The lowest band of an electron near a hard edge in a reversing magnetic field

H = −∂²/∂x² + (−i∂/∂y − A(x))² acts in the continuum half-plane, with ψ = 0 at x = 0. The field B = A′ is −0.5 for 0 < x < 1, 0.5 for 1 < x < 1.5 and 1 for x > 1.5, and A(0) = 0. Enclose E, the bottom of the spectrum.

Bounds are rounded outwards (lower ones down, upper ones up), and the least values of G and the parabolas' minima are rounded down. Gaps come from the printed numbers.

Here A = −½x, ½x − 1 and x − 1.75 in turn. For ψ = e^(iky)f(x), the potential for f is (A − k)², with lowest level E(k). The commutator of the two velocities gives H ≥ B ≥ −0.5. Keeping some kinetic energy, H ≥ −0.4375∂²/∂x² + 0.75B, a potential with steps −0.375, 0.375 and 0.75 whose spectrum starts above 0.691.

From above, take f = 4x − x² on 0 < x < 4, and 0 elsewhere.
x | ∫f² | ∫f′² | ∫Af² | ∫A²f²
0 to 1 | 53/15 | 28/3 | −77/60 | 211/420
1 to 1.5 | 2813/480 | 7/6 | −549/256 | 43793/53760
1.5 to 4 | 2375/96 | 65/6 | 2875/192 | 175375/10752
The best k is ⟨A⟩ ≈ 0.33826, with energy 0.62500 + 0.51644 − 0.11442, so E ≤ 1.028.

At k = 0.3, for any continuous F, expanding ∫(f′ + Ff)² ≥ 0 bounds E(k) by the least of G = F′ − F² + (A − 0.3)².
x | F | G | least
0 to 0.25 | −2 + 4.56x | 0.65 + 18.54x − 20.5436x² | 0.650
0.25 to 0.5 | −1.16 + 1.2x | −0.0556 + 3.084x − 1.19x² | 0.641
0.5 to 0.75 | −0.88 + 0.64x | −0.0444 + 1.4264x − 0.1596x² | 0.628
0.75 to 1 | −0.67 + 0.36x | 0.0011 + 0.7824x + 0.1204x² | 0.655
1 to 1.25 | −0.55 + 0.24x | 1.6275 − 1.036x + 0.1924x² | 0.633
1.25 to 1.5 | −0.7 + 0.36x | 1.56 − 0.796x + 0.1204x² | 0.636
1.5 to 1.75 | −1 + 0.56x | 3.7625 − 2.98x + 0.6864x² | 0.649
1.75 to 2 | −1.14 + 0.64x | 3.5429 − 2.6408x + 0.5904x² | 0.622
2 to 2.25 | −1.22 + 0.68x | 3.3941 − 2.4408x + 0.5376x² | 0.623
2.25 to 2.5 | −1.22 + 0.68x | 3.3941 − 2.4408x + 0.5376x² | 0.623
2.5 to 2.75 | −1.22 + 0.68x | 3.3941 − 2.4408x + 0.5376x² | 0.652
2.75 to 3 | −0.89 + 0.56x | 3.9704 − 3.1032x + 0.6864x² | 0.627
3 to 3.25 | −0.29 + 0.36x | 4.4784 − 3.8912x + 0.8704x² | 0.638
3.25 to 3.5 | 1.01 − 0.04x | 3.1424 − 4.0192x + 0.9984x² | 0.625
above 3.5 | −2.63 + x | −1.7144 + 1.16x | 2.345
So E(0.3) ≥ 0.622, against an uncertified estimate of 0.922. That is weaker than the commutator bound.

Outside −3 ≤ k ≤ 2.5, |A − k| ≥ 2.5 for 0 ≤ x ≤ 1.5. Any zero of A − k then has 2.5 magnetic lengths of uniform field on each side. Cut out with Neumann ends, that oscillator starts above 0.98|B|, and the potential is higher everywhere else, so E(k) ≥ 0.98. In between, E(k) − k² is a minimum of functions linear in k, so it's concave and lies above its chords. Fine step potentials bound E(k) at each node:
k | E(k) ≥ | parabola below E back to the last node (rounded) | its minimum
−3 | 8.932 | – | –
0 | 0.956 | k² + 0.3413k + 0.9560 | 0.926 at −0.17
0.21 | 0.924 | k² − 0.3624k + 0.9560 | 0.923 at 0.18
0.3 | 0.921 | k² − 0.5433k + 0.9940 | 0.920 at 0.272
0.35 | 0.921 | k² − 0.6500k + 1.0260 | 0.920 at 0.325
0.42 | 0.924 | k² − 0.7271k + 1.0530 | 0.920 at 0.364
0.6 | 0.937 | k² − 0.9478k + 1.1457 | 0.921 at 0.47
0.9 | 0.966 | k² − 1.4033k + 1.4190 | 0.926 at 0.70
1.2 | 0.986 | k² − 2.0333k + 1.9860 | 0.952 at 1.02
1.5 | 0.995 | k² − 2.6700k + 2.7500 | 0.967 at 1.34
1.8 | 0.998 | k² − 3.2900k + 3.6800 | 0.973 at 1.65
2.1 | 0.999 | k² − 3.8967k + 4.7720 | 0.975 at 1.95
2.5 | 0.999 | k² − 4.6000k + 6.2490 | 0.959 at 2.30
The weakest stretch, 0.21 to 0.3, gives E ≥ 0.920.

Finite elements at k = 0.314 give E ≤ 0.921543. Adding nodes where the bound is weakest, with each E(k) bounded to five places:
nodes | weakest k | lower | gap/max abs(B) | seconds
2 | 0.47 | −3.2 | 4.1 | 0.5
4 | 1.84 | 0.57 | 0.35 | 0.7
7 | 0.86 | 0.870 | 0.052 | 1
11 | 0.21 | 0.9130 | 0.0085 | 2
16 | 0.31 | 0.92141 | 1.3e-4 | 2
18 | 0.31 | 0.921474 | 6.9e-5 | 3
With 18 nodes, the parabolas stay above the unrounded upper bound outside [0.27, 0.42], so any minimizing k lies there.

At k = 0.314, ⟨x⟩ ≈ 1.99, ⟨(A − k)²⟩ ≈ 0.367 and E″ ≈ 0.54, and the regions hold 0.08442, 0.16965 and 0.74593 of the state (uncertified). The band dips at least 0.078 below the bulk Landau level 1.